Choosing moments to bound the energy of an acyclic C₁₄H₁₆ non-Kekulé diradical in the Hubbard model

The molecule is C₁₄H₁₆, with the SMILES [CH2]C=CC=CC(=C)C=C(C=C)C([CH2])=C. Its 14 carbons, numbered in that order, have one π orbital each, and the 13 bonds are 1–2–…–7, 8–9–10–11, 12–13, 6–8, 9–12 and 12–14. The Hamiltonian is H = −t Σ hᵢⱼ + U Σ nᵢ↑nᵢ↓, where hᵢⱼ = Σσ (c†ᵢσ cⱼσ + h.c.) hops along a bond. Here t = 1 and U = 2, so energies are in units of t.

E₀ is the lowest energy of this finite lattice model with 14 π electrons. Which of 11 families of constraints raise a lower bound on it most cheaply?

Bounds are rounded outwards (lower ones down, upper ones up). Unless stated otherwise, gaps and percentages come from the printed numbers.

The Hückel levels are ±2.1789, ±1.8642, ±1.5454, ±1.1950, ±0.8820, ±0.4275 and 0 (twice), so 14 free electrons leave an open shell, with two in the two orbitals at 0, at a total of −16.19. With the interaction, the best determinant found, which breaks spin symmetry with |n↑ − n↓| up to 0.71, gives E₀ ≤ −9.9042, and a matrix-product state of bond dimension 200 gives E₀ ≤ −10.7318. Their difference, 0.8276, serves as the correlation energy.

A ground state makes the matrix ⟨A†B⟩ positive semidefinite for A, B in any list of operators, and has ⟨A†(Σnᵢ − 14)⟩ = 0, so the least ⟨H⟩ under these conditions is a lower bound. The first list has 1, cᵢσ, nᵢ, nᵢ↑nᵢ↓, cᵢ↑cᵢ↓, the spins Sᵢ and their adjoints. Averaging over spin rotations, particle–hole conjugation and the symmetry (13↔14) leaves 371 unknown moments, and the bound is −16.1861, which up to rounding is no better than dropping the interaction. No state has the optimal moments found. They make atom 12 empty, single and double with probabilities p₀ = 0.000, p₁ = 1.000 and p₂ = 0.000, for which Cauchy–Schwarz limits √(⟨h₉,₁₂⟩² + ⟨h₁₂,₁₃⟩² + ⟨h₁₂,₁₄⟩²) to √(8p₁)(√p₀ + √p₂) = 0.00, yet they have √(0.732² + 1.310² + 1.310²) = 1.99.

At atom 6 the equations of motion are
  [c₆↑, H] = −c₅↑ − c₇↑ − c₈↑ + 2n₆↓c₆↑,
  [n₆↓c₆↑, H] = 2n₆↓c₆↑ − (n₆↓c₅↑ − S⁻₆c₅↓ + c†₅↓c₆↑c₆↓) − (n₆↓c₇↑ − S⁻₆c₇↓ + c†₇↓c₆↑c₆↓) − (n₆↓c₈↑ − S⁻₆c₈↓ + c†₈↓c₆↑c₆↓).
They suggest some of these 11 candidates, each taken together with adjoints, spin-rotated images and i ↔ j:
- Hubbard operators: nᵢ↓cᵢ↑ on the 14 atoms
- bond hops: c†ᵢσ cⱼσ′ on the 13 bonds
- spin-dressed electrons: Sᶻᵢcⱼ↑ + S⁻ᵢcⱼ↓ on the 13 bonds
- charge-dressed electrons: nᵢcⱼ↑ on the 13 bonds
- pair-dressed holes: c†ⱼ↓cᵢ↑cᵢ↓ on the 13 bonds
- exchange operators: Sᵢ·Sⱼ on the 13 bonds
- assisted hops: Σσ (nᵢ,−σ − ½)c†ᵢσ cⱼσ on the 13 bonds
- distant spin dressings: Sᶻᵢcₖ↑ + S⁻ᵢcₖ↓ on the 15 pairs i, k two bonds apart
- distant pair dressings: c†ₖ↓cᵢ↑cᵢ↓ on the 15 pairs i, k two bonds apart
- two-site density matrices: ρ ⪰ 0 on the 13 bonds
- three-site density matrices: ρ ⪰ 0 on the 15 connected triples

Each round tries every candidate left. The table gives the share of the remaining gap that it closes, and in brackets the moments that it adds. Of those that close at least 2% and a third of the round's largest share, the best per added moment is kept. A row ends when its family is kept. We stop after six rounds. Figures for sets whose bounds aren't printed use unrounded values.

candidate | round 1 | round 2 | round 3 | round 4 | round 5 | round 6
Hubbard operators | 86% (115) | 78% (103)
bond hops | 83% (387) | 74% (387) | 14% (387) | 16% (373) | 11% (318) | 12% (318)
spin-dressed electrons | 0% (265) | 49% (253) | 58% (386)
charge-dressed electrons | 59% (265) | 38% (253) | 19% (386) | 11% (598) | 15% (530) | 14% (751)
pair-dressed holes | 51% (240) | 25% (240) | 12% (373) | 12% (612) | 18% (530) | 20% (751)
exchange operators | 0% (200) | 0% (200) | 0% (200) | 0% (200) | 0% (159) | 0% (159)
assisted hops | 44% (785) | 27% (773) | 0% (773) | 0% (773) | 0.2% (636) | 0% (636)
distant spin dressings | 0% (311) | 13% (311) | 44% (457) | 48% (730) | 28% (703)
distant pair dressings | 0% (331) | 6% (331) | 8% (477) | 3% (751) | 7% (697) | 5% (1049)
two-site density matrices | 36% (12)
three-site density matrices | 72% (503) | 56% (491) | 29% (464) | 34% (396)

round | added | moments | largest block | seconds for the kept set | E₀ ≥ | gap/correlation energy
1 | two-site density matrices | 383 | 14 | 0.4 | −14.2377 | 424%
2 | Hubbard operators | 486 | 26 | 0.4 | −11.5141 | 95%
3 | spin-dressed electrons | 872 | 50 | 1.2 | −11.0580 | 39%
4 | three-site density matrices | 1268 | 50 | 2.7 | −10.9486 | 26%
5 | distant spin dressings | 1971 | 77 | 7.6 | −10.8884 | 19%
6 | bond hops | 2289 | 77 | 9.5 | −10.8700 | 17%

The spin-dressed electrons work together with the two-site density matrices: they raise the bound by under 0.001 in round 1, but by 1.710 in round 2. Once the Hubbard operators are in, the gain from bond hops falls from 2.601 to 0.106. Leaving one family out of the final set multiplies its gap by 1.00 (two-site density matrices), 1.76 (Hubbard operators), 2.0 (spin-dressed electrons), 1.19 (three-site density matrices), 1.39 (distant spin dressings) and 1.13 (bond hops).

Here are some uncertified moments of the optima found, beside the symmetry-averaged trial state's. Some spin correlations are left out.

moment | round 1 | round 2 | round 6 | trial state
⟨n₁↑n₁↓⟩ | 0.072 | 0.103 | 0.127 | 0.132
⟨n₂↑n₂↓⟩ | 0.072 | 0.158 | 0.168 | 0.170
⟨n₃↑n₃↓⟩ | 0.061 | 0.127 | 0.154 | 0.160
⟨n₄↑n₄↓⟩ | 0.058 | 0.151 | 0.167 | 0.174
⟨n₅↑n₅↓⟩ | 0.058 | 0.123 | 0.151 | 0.159
⟨h₁₂⟩ | 1.407 | 1.470 | 1.466 | 1.499
⟨h₂₃⟩ | 1.292 | 1.078 | 1.045 | 1.014
⟨h₃₄⟩ | 1.279 | 1.193 | 1.212 | 1.217
⟨h₄₅⟩ | 1.282 | 1.253 | 1.241 | 1.238
⟨h₅₆⟩ | 1.120 | 0.948 | 0.970 | 0.941
⟨S₁·S₂⟩ | – | – | −0.376 | −0.384
⟨S₂·S₃⟩ | – | – | −0.196 | −0.174
⟨S₃·S₄⟩ | – | – | −0.259 | −0.248
⟨S₄·S₅⟩ | – | – | −0.269 | −0.256

The mean occupations per one-electron orbital, each rounded on its own, are:

level | round 1 | round 2 | round 6 | trial state
−2.1789 | 1.996 | 1.975 | 1.958 | 1.958
−1.8642 | 1.984 | 1.966 | 1.948 | 1.950
−1.5454 | 1.978 | 1.951 | 1.939 | 1.938
−1.1950 | 1.989 | 1.923 | 1.914 | 1.911
−0.8820 | 1.985 | 1.870 | 1.896 | 1.892
−0.4275 | 1.956 | 1.650 | 1.783 | 1.805
0.0000 | 1.000 | 1.000 | 1.000 | 1.000
0.4275 | 0.044 | 0.350 | 0.217 | 0.195
0.8820 | 0.015 | 0.130 | 0.104 | 0.108
1.1950 | 0.011 | 0.078 | 0.086 | 0.089
1.5454 | 0.022 | 0.049 | 0.061 | 0.062
1.8642 | 0.016 | 0.034 | 0.052 | 0.050
2.1789 | 0.004 | 0.025 | 0.043 | 0.042

With the multipliers checked in interval arithmetic, the families kept give −10.8700 ≤ E₀ ≤ −10.7318. For other values of U, here is the bracket with the first list and Hubbard operators, and the share of it that one more family closes.

U | 1 | 4 | 8 | 16
E₀ ≤ | −12.793 | −7.372 | −4.229 | −2.205
E₀ ≥ | −13.545 | −8.666 | −5.561 | −3.100
bond hops | 1% | 12% | 8% | 4%
spin-dressed electrons | 30% | 56% | 57% | 60%
charge-dressed electrons | 8% | 19% | 20% | 17%
pair-dressed holes | 6% | 8% | 5% | 2%
exchange operators | 0% | 0% | 0% | 0%
assisted hops | 0% | 0% | 0% | 0%
distant spin dressings | 26% | 33% | 22% | 11%
distant pair dressings | 7% | 2% | 1% | 0.1%
two-site density matrices | 0% | 0% | 0% | 0%
three-site density matrices | 14% | 35% | 44% | 52%